Ground state of 19 particles with the Yukawa repulsion exp(−2r)/r in a 2D Mexican-hat trap

19 identical classical particles move in 2 dimensions, each with the energy U = ρ⁴/4 − ρ²/2 at distance ρ from the centre. Each of the 171 pairs adds v = exp(−2r)/r, with r the straight-line distance. Enclose the lowest energy E₀ over all configurations.

Bounds, including the cost of any other n, are rounded outwards (lower ones down, upper ones up). Gaps come from the printed bounds.

The tangent in r² at r = 1.76 gives v ≥ 0.054826 − 0.012271r² (rounded outwards). As Σ_pairs r² ≤ 19 Σρ², each particle is left with U − 0.233149ρ² ≥ −0.53751, and E₀ ≥ −0.9. A regular 19-gon at ρ = 1.45 has the distances 0.477, 0.942, 1.38, 1.781, 2.134, 2.428, 2.656, 2.811, 2.89. Unrounded, they give v = 0.806, 0.162, 0.0458, 0.0159, 0.00657, 0.00321, 0.00186, 0.00129, 0.00107, with U = 0.0539, so E₀ ≤ 20.86.

The best of 600 numerical descents (6 mirror lines), with its particles grouped by ρ, and with distances and energies from the unrounded positions:
particles | ρ | azimuths φ (°) | nearest r | ΣU | Σv within
1 | 0 | – | 0.86 | 0 | 0
6 | 0.86 | 30 90 150 210 270 330 | 0.701 | −1.3978 | 1.5119
12 | 1.48 to 1.56 | 0 30 60 90 120 150 180 210 240 270 300 330 | 0.7 to 0.79 | 2.2453 | 3.6085
Pairs between rows add 1.2507 (1 with 2), 0.3782 (1 with 3), 5.6268 (2 with 3). The total, verified and rounded up, gives E₀ ≤ 13.224.

Let K(x, x′) = Σ_m K_m(ρ, ρ′) cos m(φ − φ′). If each K_m is a positive semidefinite form in a few functions of ρ, then Σ_ij K, with i = j included, is a sum of squares. Subtracting it and sharing the one-body terms among the pairs gives E₀ ≥ 171 min [v − 2K(x, x′) + W(x) + W(x′)] with W = [U − K(x, x)]/18. With functions adapted to the trial configuration above, a semidefinite program picks K at sampled positions, and the minimum is then bounded rigorously on small cells, and far out by the growth of U. Its dual, the relaxed optimum, is a pair distribution that no configuration need have. The table gives its (uncertified) particle count and mean ρ in zones cut midway between the rows above. Gaps are relative to 19a|v′(a)| = 16.0, with a = 0.701 the median nearest distance.
functions for m = 0, 1, … | relaxed optimum | lower bound | gap | seconds
3 2 1 1 | 0.13 at 0.31, 1.64 at 0.72, 17.23 at 1.36 | 6.32 | 43% | 3.7
4 2 2 2 1 1 1 | 1.62 at 0.31, 1.46 at 0.88, 15.92 at 1.37 | 9.66 | 22% | 4.5
5 4 3 3 3 2 2 1 1 1 | 0.02 at 0.29, 5.42 at 0.72, 13.56 at 1.48 | 12.705 | 3.2% | 6.9
7 6 5 5 4 4 3 3 3 2 2 1 1 1 1 | 0.81 at 0.03, 5.9 at 0.84, 12.29 at 1.52 | 13.177 | 0.29% | 9.0
9 8 7 7 6 6 6 5 5 4 4 4 3 3 2 2 2 1 1 1 1 | 0.94 at ≈0, 5.9 at 0.85, 12.16 at 1.52 | 13.203 | 0.13% | 22

A harmonic costs nothing on a thin ring where its own sum vanishes. On the trial's largest row, the unrounded angles give Σ_ij cos m(φ − φ′) = 0, 0, 0, 0, 0, 0, 0, 0, 0, 0, 0, 144, 0, 0 for m = 1 to 14. Most of the best kernel's gap of 0.021 is lost in passing from sampled positions to whole cells.

The number n of particles with ρ < 0.4375 is 1 in the trial and 0.94 in the best kernel's relaxed optimum. Once n is fixed, pairs with two, one or no particles there can have separate minima. For n = 1 a new kernel gives 18 × 0.079741 + 153 × 0.076907 ≥ 13.202. One more kernel is made for n = 0 and one for n = 2 to 19 together (87 s in all), and each n takes the best bound from any kernel, the earlier ones included:
n | E, at least
0 | 13.230
1 | 13.203
2 | 13.366
3 | 13.543
4 to 19 | 13.708
Every ground state thus has n = 1, and any other n costs at least 0.006 more. In all, 13.203 ≤ E₀ ≤ 13.224, a gap of 0.13% against the tangent's 88%.